14 strictly correlated electrons in a dome-shaped dot with a dome-shaped core

In the continuous plane, 14 electrons have a density ρ that is the sum of a part ∝ (1 − r²/4)^(3/2) for r < 2, holding 8, and a part ∝ √(1 − r²/36) for r < 6, holding 6. Pairs at distance d repel with w = 1/d − 1/√(d² + 16). V is the least mean repulsion of any plan, a joint distribution of the 14 positions with density ρ.

Bounds on V are rounded outwards (lower ones down, upper ones up), and percentages come from the printed numbers unless stated otherwise.

A first bound uses only ∫r²ρ = 8·(8/7) + 6·14.4 = 3344/35. As Σ_{i<j} d² = 14Σ|r_i|² − |Σr_i|², the mean d² of the 91 pairs is at most (2/13)·(3344/35) ≈ 14.7, and since w is falling and convex in d², V is at least 91 times w at that d²: V ≥ 7.3.

Upper bounds. The mean number N(r) within r is 1, 2, … at r = 0.444, 0.641, 0.802, 0.950, 1.09, 1.24, 1.40, 1.60, 2.03, 2.92, 3.65, 4.32, 5.01. Cut ρ into 2800 thin annuli of equal weight, deal them into 200 equally likely configurations, optimize each one's angles and rotate it at random. Placing electrons at N(r) = t, 1 + t, 2 + t, … for 0 < t < 1 gives V ≤ 23.225, the zigzag t, 2 − t, 2 + t, 4 − t, 4 + t, … gives 23.120, and annealing the deal gives 23.087 (19 s).

Lower bounds. Suppose w ≥ g = u(r) + u(r′) + Σ_{l≤L} K_l(r, r′) cos lθ at all radii and mutual angles θ, where each kernel K_l is positive semidefinite. Summed over all pairs and self-pairs, its term is a sum of squared multipole moments, which average at least those of ρ (zero for l > 0). So V ≥ 13∫ρu + ½∬ρρK₀ − ½Σ∫ρK_l(r, r). A semidefinite program finds g in 20 radial splines, and interval arithmetic checks it everywhere, lowering it slightly where needed. Gaps to the best plan are relative to its repulsion:
L | unknowns | V ≥ | gap | time | g at r = r′ = 1.4
0 | 210 | 14.012 | 39% | 5 s | 0.152
1 | 420 | 20.043 | 13% | 5 s | 0.274 + 0.167 cos θ
2 | 630 | 22.141 | 4.1% | 8 s | 0.352 + 0.278 cos θ + 0.078 cos 2θ
3 | 840 | 22.834 | 1.1% | 7 s | 0.399 + 0.349 cos θ + 0.130 cos 2θ + 0.034 cos 3θ
4 | 1050 | 23.009 | 0.34% | 12 s | 0.427 + 0.395 cos θ + 0.165 cos 2θ + 0.058 cos 3θ + 0.013 cos 4θ
6 | 1470 | 23.030 | 0.25% | 13 s | 0.437 + 0.411 cos θ + 0.178 cos 2θ + 0.068 cos 3θ + 0.020 cos 4θ + 0.004 cos 5θ
8 | 1890 | 23.031 | 0.24% | 17 s | 0.435 + 0.409 cos θ + 0.176 cos 2θ + 0.067 cos 3θ + 0.020 cos 4θ + 0.004 cos 5θ
Terms of g under 0.0005 in size are left out.

So 23.031 ≤ V ≤ 23.087. What follows is uncertified. In the best plan, multipole fluctuations account for 3% of the unrounded gap (l = 0), 6% (l = 1), 6% (l = 2), 3% (l = 3), 2% (l = 4) and 2% (l = 5). The rest is any other l, w − g on the plan's pairs, and discretization.

The bound's derivative approximates the Kantorovich potential v = δV/δρ; a trap −v would balance the repulsion. The last three columns are averages over the best plan, for an electron at r and for the count within r:
r | N(r) | ρ | v − v(5.7) | outward force | distance to nearest neighbour | count's variance
0.2 | 0.21 | 1.6 | 6.88 | 0.78 | 0.84 | 0.2
0.34 | 0.59 | 1.6 | 6.72 | 1.3 | 0.84 | 0.2
0.64 | 2.00 | 1.4 | 6.11 | 2.4 | 0.85 | 0.5
0.87 | 3.45 | 1.2 | 5.45 | 3.1 | 0.86 | 0.2
1.1 | 5.05 | 1.0 | 4.72 | 3.2 | 0.90 | 0.5
1.3 | 6.39 | 0.78 | 4.09 | 3.0 | 0.94 | 0.3
1.5 | 7.54 | 0.54 | 3.52 | 2.7 | 1.0 | 0.4
2.2 | 9.17 | 0.074 | 2.06 | 1.6 | 1.4 | 0.1
3.3 | 10.50 | 0.066 | 0.888 | 0.70 | 2.4 | 0.3
4.3 | 11.96 | 0.055 | 0.370 | 0.38 | 3.0 | 0.1
5.3 | 13.38 | 0.037 | 0.0805 | 0.22 | 3.7 | 0.3
5.7 | 13.82 | 0.025 | 0 | 0.18 | 4.0 | 0.2

How closely the rounded series for g follow w at r = r′ = 1.4:
θ | w | L = 1 | L = 2 | L = 4 | L = 8
15° | 2.487 | 0.435 | 0.688 | 0.999 | 1.041
30° | 1.134 | 0.419 | 0.632 | 0.845 | 0.864
45° | 0.692 | 0.392 | 0.549 | 0.652 | 0.654
60° | 0.478 | 0.358 | 0.452 | 0.478 | 0.477
75° | 0.357 | 0.317 | 0.356 | 0.352 | 0.355
90° | 0.281 | 0.274 | 0.274 | 0.275 | 0.279
105° | 0.232 | 0.231 | 0.212 | 0.229 | 0.230
120° | 0.199 | 0.191 | 0.174 | 0.199 | 0.198
150° | 0.163 | 0.129 | 0.150 | 0.161 | 0.162
180° | 0.152 | 0.107 | 0.152 | 0.152 | 0.151

Each program's dual is a relaxed pair distribution. In any plan 14 + 2⟨Σ_{i<j} cos lθ⟩ is a mean square, but these distributions need to keep it nonnegative only for l ≤ L:
l | L = 1 | L = 2 | L = 4 | L = 8 | plan
1 | 0.1 | 0.3 | 0.1 | 0.1 | 0.1
2 | −159 | 0.4 | 1.1 | 1.2 | 0.6
3 | 51 | −142 | 2.4 | 2.8 | 2.4
4 | 169 | 66 | 4 | 2.7 | 4
5 | −40 | 18 | −45 | 17 | 15
6 | −114 | 126 | 75 | 38 | 40